Valence bonds for a Heisenberg magnet on a graph of six sites and nine bonds

Site i has spin sᵢ and spin vector Sᵢ (ħ = 1). Enclose the lowest level E₀ of total spin 0, for
  (a) H = S₁·S₂ + 4S₁·S₃ + S₂·S₄ + S₃·S₄ + S₃·S₅ + S₃·S₆ + 5S₄·S₅ + 5S₄·S₆ + 5S₅·S₆, with all spins 1/2
  (b) H = S₁·S₂ + S₁·S₃ + S₂·S₄ + S₃·S₄ + S₃·S₅ + S₃·S₆ + S₄·S₅ + S₄·S₆ + S₅·S₆, with all spins 1/2
  (c) H = S₁·S₂ + 2S₁·S₃ + 2S₂·S₄ + 2S₃·S₄ + S₃·S₅ + S₃·S₆ + S₄·S₅ + S₄·S₆ + 2S₅·S₆, with all spins 1/2
  (d) H = 2S₁·S₂ + S₁·S₃ + S₂·S₄ + 2S₃·S₄ + S₃·S₅ + S₃·S₆ + S₄·S₅ + S₄·S₆ + 2S₅·S₆, with all spins 1/2

(a) Let (i j) be the singlet ↑ᵢ↓ⱼ − ↓ᵢ↑ⱼ. A basis is a = (1 2)(3 4)(5 6), b = (1 6)(2 3)(4 5), c = (1 2)(3 6)(4 5), d = (1 4)(2 3)(5 6), e = (1 6)(2 5)(3 4). The operator Tᵢⱼ = ½ − 2Sᵢ·Sⱼ is 1 minus the swap, and crossed bonds reduce by (1 3)(2 4) = (1 2)(3 4) + (1 4)(2 3). It turns a, b, c, d, e into
  T₁₂: 2a, −c, 2c, −a, −a
  T₁₃: a + d, b + c, b + c, a + d, −a − b − c − d
  T₂₄: a + d, b + e, −a − b − d − e, a + d, b + e
  T₃₄: 2a, −e, −a, −a, 2e
  T₃₅: a + c, b + e, a + c, −a − b − c − e, b + e
  T₃₆: −c, −c, 2c, a + b + c + d + e, a + b + c + d + e
  T₄₅: −c, 2b, 2c, −b, −b
  T₄₆: a + c, b + d, a + c, b + d, −a − b − c − d
  T₅₆: 2a, −d, −a, 2d, −a
Here H = 6 + K/2 with K = −T₁₂ − 4T₁₃ − T₂₄ − T₃₄ − T₃₅ − T₃₆ − 5T₄₅ − 5T₄₆ − 5T₅₆, and
  Ka = −25a − 5d
  Kb = −21b − 2c − e
  Kc = a − 3b − 24c + d + e
  Kd = −3a − 21d
  Ke = 14a + 11b + 8c + 8d − 5e

The characteristic polynomial is x⁵ + 96x⁴ + 3536x³ + 61480x² + 489124x + 1317840 = (x² + 46x + 510)(x³ + 50x² + 726x + 2584). At x = −26 − u, x³ + 50x² + 726x + 2584 is −(u³ + 28u² + 154u + 68), which has no zero for u ≥ 0. The lowest root is −23 − √19 ≈ −27.3589. Hence E₀ = −11/2 − √19/2 ≈ −7.6794. The best single pairing, (1 3)(2 4)(5 6), has −15/2, so resonance supplies about 2.3% of E₀.

(b) Here H = 9/4 + K/2 with K = −T₁₂ − T₁₃ − T₂₄ − T₃₄ − T₃₅ − T₃₆ − T₄₅ − T₄₆ − T₅₆, and
  Ka = −10a − 2d
  Kb = −6b + c − e
  Kc = a − 9c + d + e
  Kd = −6d
  Ke = 3a + c + d − 5e

The characteristic polynomial is x⁵ + 36x⁴ + 508x³ + 3512x² + 11904x + 15840 = (x + 6)²(x + 10)(x² + 14x + 44). The factor x² + 14x + 44 first vanishes at −7 − √5 ≈ −9.24. The lowest root is −10. Hence E₀ = −11/4 = −2.75. The best single pairing, (1 2)(3 6)(4 5), has −9/4, so resonance supplies about 18% of E₀. An eigenvector is 2a + d.

(c) Here H = 13/4 + K/2 with K = −T₁₂ − 2T₁₃ − 2T₂₄ − 2T₃₄ − T₃₅ − T₃₆ − T₄₅ − T₄₆ − 2T₅₆, and
  Ka = −16a − 4d
  Kb = −8b + d − e
  Kc = 4a − 10c + 2d + 2e
  Kd = −a − 10d
  Ke = 5a + 2c + 2d − 8e

The characteristic polynomial is x⁵ + 52x⁴ + 1052x³ + 10384x² + 50128x + 94848 = (x + 8)(x² + 18x + 76)(x² + 26x + 156). The factor x² + 26x + 156 first vanishes at −13 − √13 ≈ −16.61 and x² + 18x + 76 first vanishes at −9 − √5 ≈ −11.24. The lowest root is −13 − √13 ≈ −16.6056. Hence E₀ = −13/4 − √13/2 ≈ −5.0528. The best single pairing, (1 3)(2 4)(5 6), has −9/2, so resonance supplies about 11% of E₀.

(d) Here H = 3 + K/2 with K = −2T₁₂ − T₁₃ − T₂₄ − 2T₃₄ − T₃₅ − T₃₆ − T₄₅ − T₄₆ − 2T₅₆, and
  Ka = −16a − 2d
  Kb = −6b + 2c + d
  Kc = 3a − 11c + d + e
  Kd = 2a − 8d
  Ke = 5a + c + d − 7e

The characteristic polynomial is x⁵ + 48x⁴ + 892x³ + 8040x² + 35232x + 60192 = (x + 6)(x² + 18x + 76)(x² + 24x + 132). The factor x² + 24x + 132 first vanishes at −12 − 2√3 ≈ −15.46 and x² + 18x + 76 first vanishes at −9 − √5 ≈ −11.24. The lowest root is −12 − 2√3 ≈ −15.4641. Hence E₀ = −3 − √3 ≈ −4.7321. The best single pairing, (1 2)(3 4)(5 6), has −9/2, so resonance supplies about 4.9% of E₀.